Which operators carry a lower bound: one C–Cl σ bond and one unpaired electron of H₃C···Cl···SiH₃ with Cl 1.88 Å from C and 3.33 Å from Si

The reacting complex H₃C···Cl···SiH₃, with Cl 1.88 Å from C and 3.33 Å from Si, in a straight line. We keep 3 electrons in 3 localized ROHF/cc-pVDZ orbitals of the doublet, and freeze the other 40. Filled in the mean field: 1 = σ(Cl–C). Half filled: 2 = sp(Si). Empty: 3 = σ*(Cl–C).

Let a_p and b_p remove an up and a down electron from orbital p, and E_pq = a_p†a_q + b_p†b_q. Then H = Σ h_pq E_pq + ½ Σ (pq|rs) (E_pq E_rs − δ_qr E_ps) is defined by these rounded integrals, with h_pq = h_qp and (pq|rs) = (qp|rs) = (rs|pq). Any others are set to zero. That can drop small repulsion integrals, apart from their mean field, which we add to h. With that and the rounding, this H is only a model of the active space. Energies are in millihartree.
h11 = −1433, h22 = −645, h33 = −784, h12 = −8, h13 = −41, h23 = 56
(11|11) = 584, (11|22) = 162, (11|33) = 509, (22|22) = 412, (22|33) = 162, (33|33) = 518
(12|12) = 5, (13|13) = 130, (23|23) = 9
(11|12) = 28, (11|13) = 11, (11|23) = −34, (22|12) = −20, (22|13) = 27, (22|23) = 30, (33|12) = 27, (33|13) = −48, (33|23) = −38
(12|13) = −13, (12|23) = −5, (13|23) = 14

E₀ is the lowest energy of this finite-basis H for 3 electrons with total spin 1/2. ⟨H⟩ is linear in the moments γ_pq = ⟨E_pq⟩ and Γ(pq|rs) = ⟨E_pq E_rs⟩ − δ_qr γ_ps, the spin-free one- and two-electron reduced density matrices (RDMs). As H is real, we can take the state to be real, with γ_pq = γ_qp and Γ(pq|rs) = Γ(rs|pq) = Γ(qp|sr). Minimizing ⟨H⟩ over all values of the moments that meet a chosen set of necessary conditions is a semidefinite program, and gives a lower bound (the variational 2-RDM method, or bootstrap).

Our operators are the excitations E_pq, the triplet excitations M_pq = √6 b_p†a_q, the singlet pairs S_pq = b_q a_p + b_p a_q, the triplet pairs T_pq = √6 a_q a_p, the hole pairs S† and T†, and c_p = √2 a_p and c†. The square roots only clear fractions. Averaging a state over all directions of its spin leaves γ and Γ unchanged, so we always do so, for trial states too. Then γ and Γ determine the averages of our operators' products. Normal ordering gives
⟨M_pq†M_rs⟩ = 3δ_pr γ_qs − Γ(qp|rs) − 2Γ(qs|rp)
⟨S_pq†S_rs⟩ = Γ(pr|qs) + Γ(ps|qr)
For holes, add 2δ_pq w_rs + 2δ_rs w_pq − δ_ps w_rq − δ_rq w_ps to each Γ(pq|rs), where w = δ − γ.

The N-representability conditions that we impose are:
- Sum rules, two for the number of electrons and one for the total spin: R = Σ γ_pp − 3, R_pq = Σ_r Γ(pq|rr) − 2γ_pq and V = Σ Γ(pq|qp) are zero.
- Box bounds: 0 ≤ γ_pp ≤ 2, 0 ≤ Γ(pp|qq) ≤ 4, and any other γ is within ±1 and Γ within ±2.
- ⟨A†A⟩ ≥ 0 for each single operator A above.
- The square O†O has ⟨O†O⟩ ≥ 0 for every real combination O of the operators in a chosen basis, so that their moment matrix ⟨A†B⟩ is positive semidefinite. It has a block for each type of operator, and the constant 1 counts as type E. Complete blocks give the P (S, T), Q (S†, T†) and G (E, M) conditions.

This H is small enough to diagonalize, so we do that first. To make a trial state, we take the main kets of the exact lowest state, and optimize and round their amplitudes. This trial state, which we don't normalize, gives an upper bound. In its kets, pq creates the singlet pair a_p†b_q† + a_q†b_p†, pp creates a_p†b_p†, and a lone p creates a_p†.
ψ = 200|11 2⟩ − 21|33 2⟩ + 3|12 3⟩ − 3|22 3⟩ + 3|33 1⟩
Its energy is U ≈ −2622.312, and its correlation energy, counted from its first ket, is 14.3. The orbitals hold 1.98, 1.00 and 0.02 electrons. By the gap we mean U minus the lower bound, and by a gain or loss a rise or fall of the lower bound. We also use E₀ to judge our progress and decide when to stop.

We start with all 43 operators in the basis. The bound is then −2622.366, and the gap is 0.054. Adding the T1 and T2 conditions as well, ⟨O†O + OO†⟩ ≥ 0 for every cubic O, would leave 0.027. The question is which of our operators the bound needs, if we let the gap grow to a limit of about 1.6. Choices are made before rounding, and ties or very near ties are broken arbitrarily. Gains, losses and computed bounds follow from the rounded gaps, so a very small gain or loss shows as zero. Moments, matrix entries, weights and other diagnostics are each rounded from unrounded values, so they can disagree in the last digits, or show as zero when small. Numbers are computed in floating point unless they are called proved. Proved bounds are rounded outwards, and the windows between them come from the printed numbers, as do percentages. By the minimizer we mean the optimal moments, taken near their analytic centre if they aren't unique.

Leaving aside the smallest blocks:
block | operators | gap without it | gap with no other block
E | 10 | 0.054 | 13.35
M | 9 | 0.766 | 10.93
S | 6 | 0.391 | 143.3
S† | 6 | 0.115 | 323
T | 3 | 0.054 | 1408
T† | 3 | 0.054 | 1250

The dual solution is a certificate: it writes ⟨H⟩ as the bound plus nonnegative terms, such as weighted squares. A term's slack is its value in ψ, so the slacks add up to the gap and show where the bound, or ψ, falls short. In a tight certificate, an operator's square can therefore have a large weight only if the operator nearly annihilates ψ. A certificate's split into squares isn't unique, so squares that we quote in different places can come from different splits.

These are some of the certificate's main squares:
weight | operator | slack
213 | S13† − 0.24 S11† − 0.09 S12† − 0.03 S33† + … | 0.006
176 | M13 − 0.22 M11 − 0.11 M31 − 0.08 M33 + … | 0.022
105 | S13 − 0.43 S33 + 0.18 S23 − 0.04 S11 + … | 0.002
83 | S22 + 0.32 S23 + 0.04 S33 + … | 0.001
57 | S22† − 0.29 S12† + … | 0.005
51 | E11 + E33 − 0.19 E13 − 2 + … | 0.001
8.5 | S11† + 0.11 S12† + 0.11 S33† − 0.03 S23† | 0.001
Since S13† puts an electron into the nearly full σ(Cl–C), it nearly annihilates ψ, and its square averages to only 0.0004 there.
To see why M13 and M31 go together, note that M13|33 2⟩ = −M31|11 2⟩. These kets have amplitudes −21 and 200 in ψ, so they cancel in M13 − 0.1 M31. Its square averages to 0.0022 in ψ, against 0.067 for M13 alone.
Note that S33|33 2⟩ = S11|11 2⟩. These kets have amplitudes −21 and 200 in ψ, so they cancel in S33 + 0.1 S11. Its square averages to 0.0010 in ψ, against 0.044 for S33 alone.

Losses from leaving out sum rules instead: the R_pp → 0.001; the other R_pq → 0.000; the spin rules → 0.077; all but R → 0.093.

We first remove the whole of blocks E, T, T†, c and c†, which leaves a gap of 0.054. From here we remove one operator at a time. Removing an operator is like adding an infinite ε to its diagonal entry in the moment matrix. As ε grows, the bound falls at the rate Z, the operator's diagonal entry in the certificate's Gram matrix. But Z shrinks as other operators take over, at first over the range r = −Z/(dZ/dε). So Zr is a rough guide to the loss. It is usually too low, and far too low if the others can't take over fully. One extra solve gives Z and r for every operator, from the interior-point solver's Hessian on the central path at a barrier weight of gap/200. The first time, we try every removal by solving again. After that we try the four with the least Zr, five at random, and those that lost least when last tried. We take the one that loses least, and the tables show it with a random sample of the others that we tried.

With 21 operators left, the gap is 0.054. We try 21 removals, and show 8.
operator | Z | r | Zr | loss
M11 | 9.0 | 0.0015 | 0.014 | 0.023
M22 | 0.032 | 38 | 1.2 | 0.645
M33 | 18 | 0.0014 | 0.025 | 0.020
S11 | 0.18 | 0.049 | 0.009 | 0.028
S12 | 0.021 | 0.36 | 0.008 | 0.018
S13 | 113 | 0.00030 | 0.034 | 0.069
S22 | 96 | 0.0043 | 0.41 | 1.145
S23 | 13 | 0.074 | 1.0 | 1.448
We remove S12, which takes a singlet pair from σ(Cl–C) and sp(Si). That makes M13 matter more: its loss rises from 0.652 to 1.059.
The new minimizer has Γ(23|32) = −0.018 (−0.011 in ψ; coefficient 9 in ⟨H⟩, counting every term with this moment). For A = S22, B = S23 and C = S12,
⟨A†A⟩ = 2Γ(22|22) = 0.00060
⟨A†B⟩ = 2Γ(22|23) = −0.00180, ⟨B†B⟩ = Γ(22|33) + Γ(23|32) = 0.0055
⟨A†C⟩ = 2Γ(12|22) = 0.008, ⟨B†C⟩ = Γ(12|23) + Γ(13|22) = 0.017, ⟨C†C⟩ = Γ(11|22) + Γ(12|21) = 0.99
So O = A + 0.4B − 0.01C has ⟨O†O⟩ = −0.00016, against 0.00019 in ψ.

With 20 operators left, the gap is 0.072. We try 10 removals, and show 7.
operator | Z | r | Zr | loss
M11 | 9.2 | 0.0014 | 0.013 | 0.024
M23 | 0.33 | 0.037 | 0.012 | 0.037
M33 | 10 | 0.0032 | 0.032 | 0.018
S11 | 0.048 | 0.17 | 0.008 | 0.017
S12† | 8.3 | 0.077 | 0.64 | 1.039
S22† | 72 | 0.0043 | 0.31 | 0.724
S23† | 0.045 | 1.4 | 0.063 | 0.068
We remove S11, which takes a singlet pair from σ(Cl–C).
The new minimizer has Γ(23|33) = 0.0003 (−0.0018 in ψ; coefficient −76 in ⟨H⟩) and Γ(23|32) = −0.017 (−0.011 in ψ; coefficient 9 in ⟨H⟩). For A = S13, B = S33, C = S23 and D = S11,
⟨A†A⟩ = Γ(11|33) + Γ(13|31) = 0.00048
⟨A†B⟩ = 2Γ(13|33) = 0.00360, ⟨B†B⟩ = 2Γ(33|33) = 0.0469
⟨A†C⟩ = Γ(12|33) + Γ(13|32) = −0.00108, ⟨B†C⟩ = 2Γ(23|33) = 0.0007, ⟨C†C⟩ = Γ(22|33) + Γ(23|32) = 0.0062
⟨A†D⟩ = 2Γ(11|13) = −0.0296, ⟨B†D⟩ = 2Γ(13|13) = −0.4228, ⟨C†D⟩ = 2Γ(12|13) = 0.022, ⟨D†D⟩ = 2Γ(11|11) = 3.95
So O = A − 0.9B + 0.5C − 0.09D has ⟨O†O⟩ = −0.0013, against 0.0026 in ψ.

With 19 operators left, the gap is 0.089. We try 9 removals, and show 6.
operator | Z | r | Zr | loss
M11 | 12 | 0.0012 | 0.014 | 0.026
M12 | 1.1 | 0.059 | 0.065 | 0.120
S33 | 0.77 | 0.030 | 0.023 | 0.142
S11† | 23 | 0.00079 | 0.018 | 0.447
S13† | 206 | 0.00086 | 0.18 | 0.144
S23† | 0.047 | 1.4 | 0.066 | 0.067
We remove M11, which flips the spin in σ(Cl–C). That makes M31 matter more: its loss rises from 2.711 to 5.49.
The new minimizer has this moment matrix. For A = M11 and B = M13,
⟨A†A⟩ = 3γ11 − 3Γ(11|11) = 0
⟨A†B⟩ = 3γ13 − 3Γ(11|13) = 0.0055, ⟨B†B⟩ = 3γ33 − 2Γ(11|33) − Γ(13|31) = 0.070
So O = A − 0.1B has ⟨O†O⟩ = −0.00040, against 0.0017 in ψ.

With 18 operators left, the gap is 0.115. We try 12 removals, and show 8.
operator | Z | r | Zr | loss
M21 | 0.042 | 5.9 | 0.25 | 0.268
M23 | 0.52 | 0.074 | 0.038 | 0.061
M32 | 0.055 | 10 | 0.55 | 1.071
S13 | 126 | 0.00041 | 0.052 | 0.217
S22 | 99 | 0.0053 | 0.52 | 3.07
S33 | 0.83 | 0.030 | 0.025 | 0.130
S11† | 5.4 | 0.0015 | 0.008 | 10.94
S23† | 0.018 | 0.88 | 0.016 | 0.277
We remove M23, which moves an electron from σ*(Cl–C) to sp(Si) and flips its spin. That makes S33† matter more: its loss rises from 0.400 to 0.625.
The new minimizer has Γ(23|33) = 0.002 (−0.002 in ψ; coefficient −76 in ⟨H⟩) and Γ(33|33) = 0.0236 (0.0222 in ψ). For A = M33, B = M13, C = M23 and D = M31,
⟨A†A⟩ = 3γ33 − 3Γ(33|33) = 0.0008
⟨A†B⟩ = −3Γ(13|33) = −0.0054, ⟨B†B⟩ = 3γ33 − 2Γ(11|33) − Γ(13|31) = 0.0707
⟨A†C⟩ = −3Γ(23|33) = −0.0067, ⟨B†C⟩ = −2Γ(12|33) − Γ(13|32) = 0.0028, ⟨C†C⟩ = 3γ33 − 2Γ(22|33) − Γ(23|32) = 0.039
⟨A†D⟩ = 3γ13 − 3Γ(13|33) = −0.042, ⟨B†D⟩ = −3Γ(13|13) = 0.635, ⟨C†D⟩ = −3Γ(13|23) = 0.067, ⟨D†D⟩ = 3γ11 − 2Γ(11|33) − Γ(13|31) = 5.93
So O = A + 0.5B + 0.2C − 0.05D has ⟨O†O⟩ = −0.0016, against 0.0060 in ψ.

With 17 operators left, the gap is 0.176. We try 10 removals, and show 9.
operator | Z | r | Zr | loss
M12 | 1.3 | 0.19 | 0.25 | 0.413
M21 | 0.026 | 9.2 | 0.24 | 0.221
M31 | 2.2 | 8.1 | 18 | 5.90
M33 | 5.5 | 0.0040 | 0.022 | 0.301
S13 | 154 | 0.0011 | 0.17 | 0.229
S33 | 1.3 | 0.043 | 0.056 | 0.240
S11† | 16 | 0.0044 | 0.070 | 13.72
S13† | 171 | 0.0012 | 0.21 | 13.90
S23† | 0.049 | 1.1 | 0.054 | 0.408
We remove M21, which moves an electron from σ(Cl–C) to sp(Si) and flips its spin. That makes S11† matter more: its loss rises from 13.72 to 24.18.
The new minimizer has Γ(13|13) = −0.2110 (−0.2075 in ψ; coefficient 130 in ⟨H⟩) and Γ(13|23) = −0.026 (−0.015 in ψ; coefficient 28 in ⟨H⟩). For A = M13, B = M31, C = M21 and D = M32,
⟨A†A⟩ = 3γ33 − 2Γ(11|33) − Γ(13|31) = 0.07072
⟨A†B⟩ = −3Γ(13|13) = 0.6329, ⟨B†B⟩ = 3γ11 − 2Γ(11|33) − Γ(13|31) = 5.927
⟨A†C⟩ = −3Γ(12|13) = −0.078, ⟨B†C⟩ = −2Γ(11|23) − Γ(12|31) = 0.03, ⟨C†C⟩ = 3γ11 − 2Γ(11|22) − Γ(12|21) = 2.96
⟨A†D⟩ = −3Γ(13|23) = 0.079, ⟨B†D⟩ = 3γ12 − 2Γ(12|33) − Γ(13|32) = 0.02, ⟨C†D⟩ = −3Γ(12|32) = 0.00, ⟨D†D⟩ = 3γ22 − 2Γ(22|33) − Γ(23|32) = 2.96
So O = A − 0.11B + 0.03C − 0.03D has ⟨O†O⟩ = −0.0010, against 0.0022 in ψ.

With 16 operators left, the gap is 0.397. We try 9 removals, and show 6.
operator | Z | r | Zr | loss
M12 | 1.7 | 0.21 | 0.36 | 0.531
M32 | 0.10 | 36 | 3.6 | 3.96
S13 | 164 | 0.0020 | 0.33 | 0.485
S33 | 1.6 | 0.055 | 0.088 | 0.315
S13† | 128 | 0.0015 | 0.19 | 15.57
S33† | 0.75 | 0.65 | 0.49 | 1.278
We remove S33, which takes a singlet pair from σ*(Cl–C). That makes M13 matter more: its loss rises from 6.45 to 197.1.
The new minimizer has Γ(23|23) = −0.050 (0.00 in ψ; coefficient 9 in ⟨H⟩), Γ(22|22) = 0.00 and Γ(33|33) = 0.02. For O = S22 + 0.9 S33,
⟨O†O⟩ = 2Γ(22|22) + 1.62Γ(33|33) + 3.6Γ(23|23) = 0.000 + 0.032 − 0.180 = −0.148, against 0.037 in ψ.

With 15 operators left, the gap is 0.712. We try 11 removals, and show 7.
operator | Z | r | Zr | loss
M12 | 1.9 | 1.2 | 2.3 | 7.41
M22 | 0.030 | 58 | 1.7 | 1.219
M33 | 4.0 | 1.9 | 7.6 | 117.8
S13 | 64 | 0.00036 | 0.023 | 0.514
S22 | 83 | 0.12 | 10 | 18.96
S11† | 37 | 0.047 | 1.7 | 24.18
S23† | 0.36 | 5.2 | 1.9 | 3.15
We remove S13, which takes a singlet pair from σ(Cl–C) and σ*(Cl–C).
The new minimizer has Γ(13|32) = −0.032 (0.002 in ψ; coefficient 28 in ⟨H⟩), Γ(13|31) = −0.015 (0.000 in ψ; coefficient 130 in ⟨H⟩), Γ(11|33) = 0.015, Γ(12|33) = −0.005, Γ(22|33) = 0.04 and Γ(23|32) = 0.00. For O = S13 + 0.6 S23,
⟨O†O⟩ = [Γ(11|33) + Γ(13|31)] + 0.36[Γ(22|33) + Γ(23|32)] + 1.2[Γ(12|33) + Γ(13|32)] = 0.000 + 0.014 − 0.044 = −0.030, against 0.0024 in ψ.

Every removal that we try now would take the gap past our limit, so we stop. A check of all the removals shows that the cheapest, of M22, would raise it to 2.403. We end with these 14 operators, for which the bound is −2623.538 and the gap is 1.226:
Complete blocks: S†
Block M: all but M11, M21 and M23
Block S: S22, S23

Losses don't add. Two operators that can stand in for each other lose more together than the sum, and two that need each other lose less. We try a random 40 of the 74 pairs that share an orbital or a block. These are the three that lose most relative to the sum, the two that lose least, and three more at random:
A | B | without A | without B | without both
M13 | M31 | 197.9 | 11.77 | 200.8
M31 | M32 | 11.77 | 4.51 | 14.80
M31 | S33† | 11.77 | 22.88 | 263.7
S22 | S23† | 18.44 | 2.94 | 134.1
S23 | S13† | 18.44 | 49.2 | 57.8
S23 | S23† | 18.44 | 2.94 | 134.1
S11† | S33† | 26.34 | 22.88 | 44.3
S12† | S23† | 102.3 | 2.94 | 175.8

For comparison, a greedy search upwards from an empty basis picks these, with the gap after each: E13, E31, E32 and E33 → 791; E22 → 581; E12 → 282.1; E23 → 169.3; the constant → 26.96; E21 → 13.35; M13 and M31 → 2.634; M33 → 2.154; S22 and S33 → 1.607.

For a proof in whole numbers, we take the conditions that we chose, and leave out operators or split blocks wherever that loses little. We then search for whole numbers near their sum-of-squares certificate for 100⟨H⟩, by lattice reduction and simulated annealing, having found nothing good enough for 10⟨H⟩, 20⟨H⟩ or 40⟨H⟩. Each Gram matrix Z below is given by its lower triangle. It is positive semidefinite, since in Gaussian elimination every pivot is positive, and so Σ Z_AB ⟨A†B⟩ ≥ 0.

M13: 17397
M33: 2621 678
M12: −1757 −592 577
M31: −1902 −285 190 208
M32: −438 −51 27 48 12
M22: 230 48 −40 −25 −5 4
Pivots: 17397, 283, 21, 0.04, 0.15, 0.16

S22: 8708
S23: 3500 1411
Pivots: 8708, 4.2

S13†: 19531
S22†: −250 7566
S11†: −961 125 3302
S12†: −3057 −2030 430 1427
S33†: −407 225 397 43 58
S23†: 264 −79 −365 −63 −48 43
Pivots: 19531, 7563, 3253, 353, 0.16, 0.54

Single squares, with |O|² = O†O: 1768|M11|² + 11424|S13|²
Sum rules: −58841 R + 28075 R11 + 3880 R12 + 6044 R13 − 12148 R22 − 7714 R23 + 26989 R33 − 175 V
Subtract the averages of all these from 100⟨H⟩. For example, these coefficients of 100⟨H⟩ split as follows:
γ13: −8200 = −1710 (M) + 5598 (S†) − 12088 (sum rules)
γ23: 11200 = −10848 (M) + 6622 (S†) + 15428 (sum rules) − 2 (remainder)
Γ(11|13): 2200 = −3844 (S†) + 6044 (sum rules)
Γ(12|13): −2600 = −1140 (M) − 1460 (S†)
Γ(12|21): 500 = −577 (M) + 1427 (S†) − 350 (sum rules)
Γ(12|23): −1000 = −874 (M) − 126 (S†)
Γ(13|13): 13000 = 11412 (M) + 1588 (S†)
Γ(13|22): 5400 = −518 (M) − 126 (S†) + 6044 (sum rules)
Γ(13|23): 2800 = 2628 (M) + 172 (S†)
The remainder is −262229 − 71γ11 − 2γ23 + 91Γ(11|33) + 387Γ(22|22) + 25Γ(22|33) + 1004Γ(33|33), which by the box bounds is at least −262373.
So E₀ ≥ −262373/100. The computed bound was −2623.538, so this shorter proof gives up 0.192.

With the trial state, we have proved −2623.730 ≤ E₀ ≤ −2622.312, a window of 1.418, or 10% of ψ's correlation energy. Our earlier diagonalization gave E₀ ≈ −2622.339, so the lower bound is off by 1.391 and the upper by 0.027.